Which orbitals need the T2′ condition

Example 1: the molecule H₃NS (SMILES NS), in 6-31G

The molecule H₃NS (SMILES NS). Its nuclei are fixed at these points, in Å:
N 0.135 1.094 0
S −0.098 −0.609 0
H3 −0.294 1.499 −0.825
H4 −0.294 1.499 0.825
H5 1.205 −0.917 0
We keep 14 electrons in 22 localized RHF/6-31G orbitals, and freeze 12 core electrons. Filled in Hartree–Fock: 1 = sp(N), 2 = σ(N–S), 3 = σ(N–H3), 4 = σ(N–H4), 5 = sp(S), 6 = pz(S), 7 = σ(S–H5). Empty: 8 = σ*(N–S), 9 = σ*(N–H3), 10 = σ*(N–H4), 11 = σ*(S–H5). Outer (empty, and beyond the valence shells): 12–15 = s, px, py, pz on N; 16–19 = s, px, py, pz on S; 20 = s on H3; 21 = s on H4; 22 = s on H5.

H is the Hamiltonian in these orbitals, defined by its integrals rounded to doubles, and E₀ is its lowest singlet energy, in this finite basis and not the continuum. Energies are in millihartree, measured from the Hartree–Fock energy, rounded to −453.60556 hartree. Hartree–Fock means the solution that our iterations reach, which need not be the lowest. Bounds are proved, rounding errors included, and other numbers are only computed. The bounds are rounded outwards, and the windows between them come from the printed numbers, as do percentages. A solve can stop short of its optimum, usually by under 0.1 millihartree, so two solves of the same program can differ slightly.

A lower bound L comes from a semidefinite program that writes H − L as a sum of squares, plus terms that vanish at this electron number and spin. The P, Q and G conditions supply the squares O†O in which O is a sum of terms a_p a_q (P), of terms a†_p a†_q (Q), or of terms a†_p a_q and a constant (G). The T2′ condition supplies (C + u)†(C + u) + (C + v)(C + v)†, whose three-body parts cancel. Here C is a sum of cubic terms a†_p a_q a_r, and u and v are sums of single annihilators. We use the doublet part of T2′, in which C has spin ½ and is a sum of terms E_pq a_r, where E_pq = a†_p↑ a_q↑ + a†_p↓ a_q↓. The dual program minimizes the energy over one- and two-electron density matrices that give the vanishing terms a zero mean and no allowed square a negative one. No real state need have these relaxed density matrices. A square's mean is a quadratic form in its coefficients, so each condition says that this form's matrix has no negative eigenvalue. To write it, we normal-order the terms with respect to Hartree–Fock, and count distinct products of spin-orbital operators as orthonormal.

An upper bound comes from a trial state, for which we try two or more choices of orbitals and starting point, suggested by a rough solve with T2′, and keep the most promising. Apart from the bound, we compute the state's second-order perturbation correction, from a random sample of its terms if there are too many to sum.

A selected-CI trial state of about 1 million determinants in localized orbitals gives E₀ ≤ −189.7, and second-order perturbation theory would lower its energy by 0.51. P, Q and G give E₀ ≥ −241.4, so the window between the bounds is 51.7 wide.

The whole T2′ matrix has rows for 22³ = 10648 index triples pqr. It gives E₀ ≥ −191.5, a window of 1.8. To see which orbitals it needs, we now allow only the triples with all three indices in a set A, and let u and v range over all orbitals. Each round tries adding each group of orbitals to A, and also loosening the rule so that a triple needs one index fewer in A, and keeps the change that gains most per new triple. Where two tries are the same up to symmetry, we may solve just one. We stop once we have 94% of the whole matrix's gain or 70% of its triples, or when only one group is left. A group's change in occupation is the sum of |occupation − Hartree–Fock occupation| over its orbitals.
group | orbitals | change in occupation in the trial state | in the relaxed density matrices of P, Q and G
sp(N) | 1 | 0.026 | 0.052
σ(N–S) | 2, 8 | 0.085 | 0.109
σ(N–H3) | 3, 9 | 0.051 | 0.067
σ(N–H4) | 4, 10 | 0.051 | 0.067
sp(S) | 5 | 0.021 | 0.032
pz(S) | 6 | 0.017 | 0.033
σ(S–H5) | 7, 11 | 0.064 | 0.080
outer(N) | 12–15 | 0.029 | 0.040
outer(S) | 16–19 | 0.028 | 0.048
outer(H3) | 20 | 0.002 | 0.004
outer(H4) | 21 | 0.002 | 0.004
outer(H5) | 22 | 0.002 | 0.003

Before trying a change, we find the lowest and the fifth-lowest eigenvalue of the enlarged T2′ matrix at the present relaxed density matrices, in thousandths. A negative eigenvalue is a violation, and any above −0.05 is shown as 0. We also find the excess pair energy: how much lower the relaxed density matrices put the mean of H's double excitations ij → ab, from occupied to empty orbitals, than the trial state does. It counts the excitations whose four indices would contain an allowed triple for the first time. We leave it out where it is negligible for every change, and altogether if the relaxed one-electron density matrix, with either none or all of the triples, is far from the trial state's.

We start with σ(N–S) and σ(S–H5), where the trial state changes the occupations most. That allows 4³ = 64 triples and gives E₀ ≥ −241.3, a window of 51.6.

Round 1, with A = {2, 7, 8, 11}.
change | new triples | lowest eigenvalue | fifth | excess pair energy
sp(N) | 61 | −2.1 | −0.9 | 1.4
σ(N–H3) | 152 | −1.6 | −0.4 | 6.0
σ(N–H4) | 152 | −1.6 | −0.4 | 6.0
sp(S) | 61 | −3.3 | −2.1 | 4.5
pz(S) | 61 | −1.1 | −0.1 | 2.9
outer(N) | 448 | −1.2 | −0.3 | 3.6
outer(S) | 448 | −3.0 | −2.2 | 5.4
outer(H3) | 61 | −0.1 | 0 | 0.2
outer(H4) | 61 | −0.1 | 0 | 0.2
outer(H5) | 61 | −0.6 | 0 | 0.6
looser rule | 864 | −6.4 | −4.8 | 11.5
Gains (here and below, from the unrounded bounds), largest first: looser rule 2.5, outer(S) 0.71, sp(S) 0.42, sp(N) 0.10, outer(N) 0.09, σ(N–H3) 0.06, σ(N–H4) 0.06, pz(S) 0.04, outer(H5) 0.04, outer(H3) 0.00, outer(H4) 0.00.
We add sp(S), which allows 5³ = 125 triples and gives E₀ ≥ −240.9, a window of 51.2.

Round 2, with A = {2, 5, 7, 8, 11}.
change | new triples | lowest eigenvalue | fifth | excess pair energy
sp(N) | 91 | −4.1 | −2.0 | 1.7
σ(N–H3) | 218 | −2.1 | −1.0 | 6.1
σ(N–H4) | 218 | −2.1 | −1.0 | 6.1
pz(S) | 91 | −2.0 | −0.8 | 4.0
outer(N) | 604 | −2.2 | −1.4 | 3.9
outer(S) | 604 | −6.9 | −4.6 | 7.7
outer(H3) | 91 | −0.2 | 0 | 0.3
outer(H4) | 91 | −0.2 | 0 | 0.3
outer(H5) | 91 | −1.2 | −0.4 | 0.6
looser rule | 1275 | −7.1 | −5.6 | 12.1
Gains, largest first: looser rule 5.4, outer(S) 3.5, sp(N) 0.65, outer(N) 0.59, outer(H5) 0.33, pz(S) 0.24, σ(N–H3) 0.23, σ(N–H4) 0.23, outer(H3) 0.03, outer(H4) 0.03.
We add sp(N), which allows 6³ = 216 triples and gives E₀ ≥ −240.3, a window of 50.6.

Round 3, with A = {1, 2, 5, 7, 8, 11}.
change | new triples | lowest eigenvalue | fifth | excess pair energy
σ(N–H3) | 296 | −3.8 | −2.6 | 10.2
σ(N–H4) | 296 | −3.8 | −2.6 | 10.2
pz(S) | 127 | −2.6 | −1.4 | 4.2
outer(N) | 784 | −3.1 | −2.3 | 7.3
outer(S) | 784 | −7.5 | −4.7 | 7.6
outer(H3) | 127 | −0.2 | −0.1 | 0.4
outer(H4) | 127 | −0.2 | −0.1 | 0.4
outer(H5) | 127 | −1.6 | −0.6 | 0.7
looser rule | 1728 | −7.8 | −6.3 | 18.5
Gains, largest first: looser rule 7.8, outer(S) 4.3, outer(N) 1.4, σ(N–H3) 0.71, σ(N–H4) 0.71, pz(S) 0.52, outer(H5) 0.51, outer(H3) 0.04, outer(H4) 0.04.
We add outer(S), which allows 10³ = 1000 triples and gives E₀ ≥ −236.0, a window of 46.3.

Round 4, with A = {1, 2, 5, 7, 8, 11, 16–19}.
change | new triples | lowest eigenvalue | fifth | excess pair energy
σ(N–H3) | 728 | −5.8 | −3.6 | 10.5
σ(N–H4) | 728 | −5.8 | −3.6 | 10.5
pz(S) | 331 | −5.7 | −3.2 | 4.1
outer(N) | 1744 | −4.6 | −3.0 | 7.7
outer(H3) | 331 | −0.5 | −0.2 | 0.5
outer(H4) | 331 | −0.5 | −0.2 | 0.5
outer(H5) | 331 | −2.1 | −0.8 | 0.6
looser rule | 3600 | −10.8 | −7.2 | 15.0
Gains, largest first: looser rule 12.3, outer(N) 4.2, pz(S) 3.4, σ(N–H3) 1.7, σ(N–H4) 1.7, outer(H5) 1.3, outer(H3) 0.22, outer(H4) 0.22.
We add pz(S), which allows 11³ = 1331 triples and gives E₀ ≥ −232.5, a window of 42.8.

Round 5, with A = {1, 2, 5–8, 11, 16–19}.
change | new triples | lowest eigenvalue | fifth | excess pair energy
σ(N–H3) | 866 | −7.2 | −4.4 | 10.4
σ(N–H4) | 866 | −7.2 | −4.4 | 10.4
outer(N) | 2044 | −5.3 | −3.4 | 6.6
outer(H3) | 397 | −0.7 | −0.4 | 0.4
outer(H4) | 397 | −0.7 | −0.4 | 0.4
outer(H5) | 397 | −2.1 | −0.8 | 0.5
looser rule | 3993 | −9.9 | −7.8 | 12.2
Gains, largest first: looser rule 13.2, outer(N) 5.8, σ(N–H3) 3.1, σ(N–H4) 3.1, outer(H5) 1.6, outer(H3) 0.36, outer(H4) 0.36.
We add outer(H5), which allows 12³ = 1728 triples and gives E₀ ≥ −231.0, a window of 41.3.

Round 6, with A = {1, 2, 5–8, 11, 16–19, 22}.
change | new triples | lowest eigenvalue | fifth | excess pair energy
σ(N–H3) | 1016 | −7.3 | −4.4 | 10.4
σ(N–H4) | 1016 | −7.3 | −4.4 | 10.4
outer(N) | 2368 | −5.3 | −3.4 | 6.6
outer(H3) | 469 | −0.7 | −0.4 | 0.4
outer(H4) | 469 | −0.7 | −0.4 | 0.4
looser rule | 4320 | −9.5 | −7.7 | 11.7
Gains, largest first: looser rule 12.3, outer(N) 6.1, σ(N–H3) 3.2, σ(N–H4) 3.2, outer(H3) 0.39, outer(H4) 0.39.
We add σ(N–H3), which allows 14³ = 2744 triples and gives E₀ ≥ −227.7, a window of 38.0.

Round 7, with A = {1–3, 5–9, 11, 16–19, 22}.
change | new triples | lowest eigenvalue | fifth | excess pair energy
σ(N–H4) | 1352 | −11.8 | −8.9 | 8.2
outer(N) | 3088 | −5.9 | −4.1 | 8.7
outer(H3) | 631 | −1.8 | −0.6 | 1.3
outer(H4) | 631 | −1.0 | −0.5 | 0.4
looser rule | 4704 | −12.7 | −8.7 | 10.6
Gains, largest first: looser rule 20.5, outer(N) 10.9, σ(N–H4) 10.4, outer(H3) 1.2, outer(H4) 0.70.
We add σ(N–H4), which allows 16³ = 4096 triples and gives E₀ ≥ −217.4, a window of 27.7.

Round 8, with A = {1–11, 16–19, 22}.
change | new triples | lowest eigenvalue | fifth | excess pair energy
outer(N) | 3904 | −6.9 | −4.9 | 8.6
outer(H3) | 817 | −1.7 | −0.8 | 1.3
outer(H4) | 817 | −1.7 | −0.8 | 1.3
looser rule | 4608 | −6.2 | −4.9 | 10.1
Gains, largest first: looser rule 23.0, outer(N) 19.8, outer(H3) 2.0, outer(H4) 2.0.
We add outer(N), which allows 20³ = 8000 triples and gives E₀ ≥ −197.6, a window of 7.9.

So 75% of the triples gain 43.8 of the possible 49.9, or 88%.

Example 2: [H₂N···H···H]⁻ with H1 1.02 Å from N and 2.07 Å from H5 (singlet), in 6-31G

The definitions and methods carry over from above, with every symbol now referring to this example.

The reacting complex [H₂N···H···H]⁻, with H1 1.02 Å from N and 2.07 Å from H5, in a straight line. Its nuclei are fixed at these points, in Å:
H1 0.707 −0.045 0
N −0.311 −0.115 0
H3 −0.652 0.376 0.817
H4 −0.652 0.376 −0.817
H5 2.772 0.098 0
We keep 10 electrons in 16 localized RHF/6-31G orbitals, and freeze 2 core electrons. Filled in Hartree–Fock: 1 = σ(H1–N), 2 = sp(N), 3 = σ(N–H3), 4 = σ(N–H4), 5 = s(H5). Empty: 6 = σ*(H1–N), 7 = σ*(N–H3), 8 = σ*(N–H4). Outer (empty, and beyond the valence shells): 9 = s on H1; 10–13 = s, px, py, pz on N; 14 = s on H3; 15 = s on H4; 16 = s on H5.

Energies are in millihartree, measured from the Hartree–Fock energy, rounded to −56.61308 hartree.

A selected-CI trial state of about 1 million determinants in localized orbitals gives E₀ ≤ −143.0, and second-order perturbation theory would lower its energy by 0.01. P, Q and G give E₀ ≥ −172.1, so the window between the bounds is 29.1 wide.

The whole T2′ matrix has rows for 16³ = 4096 index triples pqr. It gives E₀ ≥ −143.7, a window of 0.7. To see which orbitals it needs, we now allow only the triples with all three indices in a set A, and let u and v range over all orbitals. Each round tries adding each group of orbitals to A, and keeps the change that gains most.
group | orbitals | change in occupation in the trial state | in the relaxed density matrices of P, Q and G
σ(H1–N) | 1, 6 | 0.052 | 0.066
sp(N) | 2 | 0.023 | 0.037
σ(N–H3) | 3, 7 | 0.054 | 0.067
σ(N–H4) | 4, 8 | 0.054 | 0.067
s(H5) | 5 | 0.021 | 0.042
outer(H1) | 9 | 0.005 | 0.007
outer s(N) | 10 | 0.004 | 0.006
outer p(N) | 11–13 | 0.025 | 0.034
outer(H3) | 14 | 0.003 | 0.006
outer(H4) | 15 | 0.003 | 0.006
outer(H5) | 16 | 0.008 | 0.008

We start with σ(N–H3) and σ(N–H4), where the trial state changes the occupations most. That allows 4³ = 64 triples and gives E₀ ≥ −172.0, a window of 29.0.

Round 1, with A = {3, 4, 7, 8}.
change | new triples | lowest eigenvalue | fifth | excess pair energy
σ(H1–N) | 152 | −4.0 | −3.0 | 9.5
sp(N) | 61 | −2.6 | −0.8 | 4.7
s(H5) | 61 | −1.8 | −0.3 | 0.6
outer(H1) | 61 | −0.3 | 0 | 0.3
outer s(N) | 61 | −0.4 | −0.1 | 0.1
outer p(N) | 279 | −2.4 | −1.4 | 3.8
outer(H3) | 61 | −1.5 | −0.4 | 1.2
outer(H4) | 61 | −1.5 | −0.4 | 1.2
outer(H5) | 61 | −0.1 | 0 | 0.0
Gains (here and below, from the unrounded bounds), largest first: σ(H1–N) 1.0, outer p(N) 0.65, sp(N) 0.26, outer(H3) 0.16, outer(H4) 0.16, s(H5) 0.04, outer s(N) 0.02, outer(H1) 0.01, outer(H5) 0.00.
We add σ(H1–N), which allows 6³ = 216 triples and gives E₀ ≥ −171.0, a window of 28.0.

Round 2, with A = {1, 3, 4, 6–8}.
change | new triples | lowest eigenvalue | fifth | excess pair energy
sp(N) | 127 | −5.7 | −4.2 | 2.7
s(H5) | 127 | −4.0 | −2.4 | 1.5
outer(H1) | 127 | −1.4 | −0.6 | 1.3
outer s(N) | 127 | −0.8 | −0.4 | 0.8
outer p(N) | 513 | −3.7 | −3.2 | 4.6
outer(H3) | 127 | −2.0 | −0.7 | 1.3
outer(H4) | 127 | −2.0 | −0.7 | 1.3
outer(H5) | 127 | −0.5 | −0.2 | 0.0
Gains, largest first: outer p(N) 4.0, sp(N) 3.3, outer(H3) 0.67, outer(H4) 0.67, s(H5) 0.64, outer(H1) 0.44, outer s(N) 0.43, outer(H5) 0.08.
We add outer p(N), which allows 9³ = 729 triples and gives E₀ ≥ −167.0, a window of 24.0.

Round 3, with A = {1, 3, 4, 6–8, 11–13}.
change | new triples | lowest eigenvalue | fifth | excess pair energy
sp(N) | 271 | −5.9 | −3.8 | 4.1
s(H5) | 271 | −4.4 | −2.7 | 1.7
outer(H1) | 271 | −2.2 | −1.0 | 1.3
outer s(N) | 271 | −1.3 | −0.6 | 1.4
outer(H3) | 271 | −2.7 | −1.1 | 1.3
outer(H4) | 271 | −2.7 | −1.1 | 1.3
outer(H5) | 271 | −0.7 | −0.4 | 0.1
Gains, largest first: sp(N) 6.2, outer(H3) 2.0, outer(H4) 2.0, outer s(N) 1.6, s(H5) 1.5, outer(H1) 1.4, outer(H5) 0.30.
We add sp(N), which allows 10³ = 1000 triples and gives E₀ ≥ −160.8, a window of 17.8.

Round 4, with A = {1–4, 6–8, 11–13}.
change | new triples | lowest eigenvalue | fifth | excess pair energy
s(H5) | 331 | −5.3 | −4.8 | 1.5
outer(H1) | 331 | −1.9 | −1.4 | 1.3
outer s(N) | 331 | −2.1 | −1.0 | 1.1
outer(H3) | 331 | −2.3 | −1.2 | 1.1
outer(H4) | 331 | −2.3 | −1.2 | 1.1
outer(H5) | 331 | −0.8 | −0.5 | 0.1
Gains, largest first: outer s(N) 3.7, s(H5) 2.5, outer(H3) 2.5, outer(H4) 2.5, outer(H1) 2.0, outer(H5) 0.45.
We add outer s(N), which allows 11³ = 1331 triples and gives E₀ ≥ −157.1, a window of 14.1.

Round 5, with A = {1–4, 6–8, 10–13}.
change | new triples | lowest eigenvalue | fifth | excess pair energy
s(H5) | 397 | −5.4 | −4.9 | 1.3
outer(H1) | 397 | −2.0 | −1.5 | 1.3
outer(H3) | 397 | −2.4 | −1.3 | 1.1
outer(H4) | 397 | −2.4 | −1.3 | 1.1
outer(H5) | 397 | −0.9 | −0.6 | 0.1
Gains, largest first: s(H5) 3.2, outer(H3) 3.0, outer(H4) 3.0, outer(H1) 2.5, outer(H5) 0.58.
We add s(H5), which allows 12³ = 1728 triples and gives E₀ ≥ −153.9, a window of 10.9.

Round 6, with A = {1–8, 10–13}.
change | new triples | lowest eigenvalue | fifth | excess pair energy
outer(H1) | 469 | −2.3 | −1.0 | 1.1
outer(H3) | 469 | −2.5 | −1.0 | 0.9
outer(H4) | 469 | −2.5 | −1.0 | 0.9
outer(H5) | 469 | −0.9 | −0.4 | 0.2
Gains, largest first: outer(H3) 3.0, outer(H1) 3.0, outer(H4) 3.0, outer(H5) 0.85.
We add outer(H3), which allows 13³ = 2197 triples and gives E₀ ≥ −150.9, a window of 7.9.

Round 7, with A = {1–8, 10–14}.
change | new triples | lowest eigenvalue | fifth | excess pair energy
outer(H1) | 547 | −2.2 | −1.0 | 1.0
outer(H4) | 547 | −2.5 | −1.1 | 0.8
outer(H5) | 547 | −0.9 | −0.5 | 0.2
Gains, largest first: outer(H4) 3.3, outer(H1) 3.0, outer(H5) 0.94.
We add outer(H4), which allows 14³ = 2744 triples and gives E₀ ≥ −147.6, a window of 4.6.

Round 8, with A = {1–8, 10–15}.
change | new triples | lowest eigenvalue | fifth | excess pair energy
outer(H1) | 631 | −2.0 | −0.9 | 1.0
outer(H5) | 631 | −0.8 | −0.4 | 0.3
Gains, largest first: outer(H1) 3.1, outer(H5) 1.1.
We add outer(H1), which allows 15³ = 3375 triples and gives E₀ ≥ −144.5, a window of 1.5.

So 82% of the triples gain 27.6 of the possible 28.4, or 97%.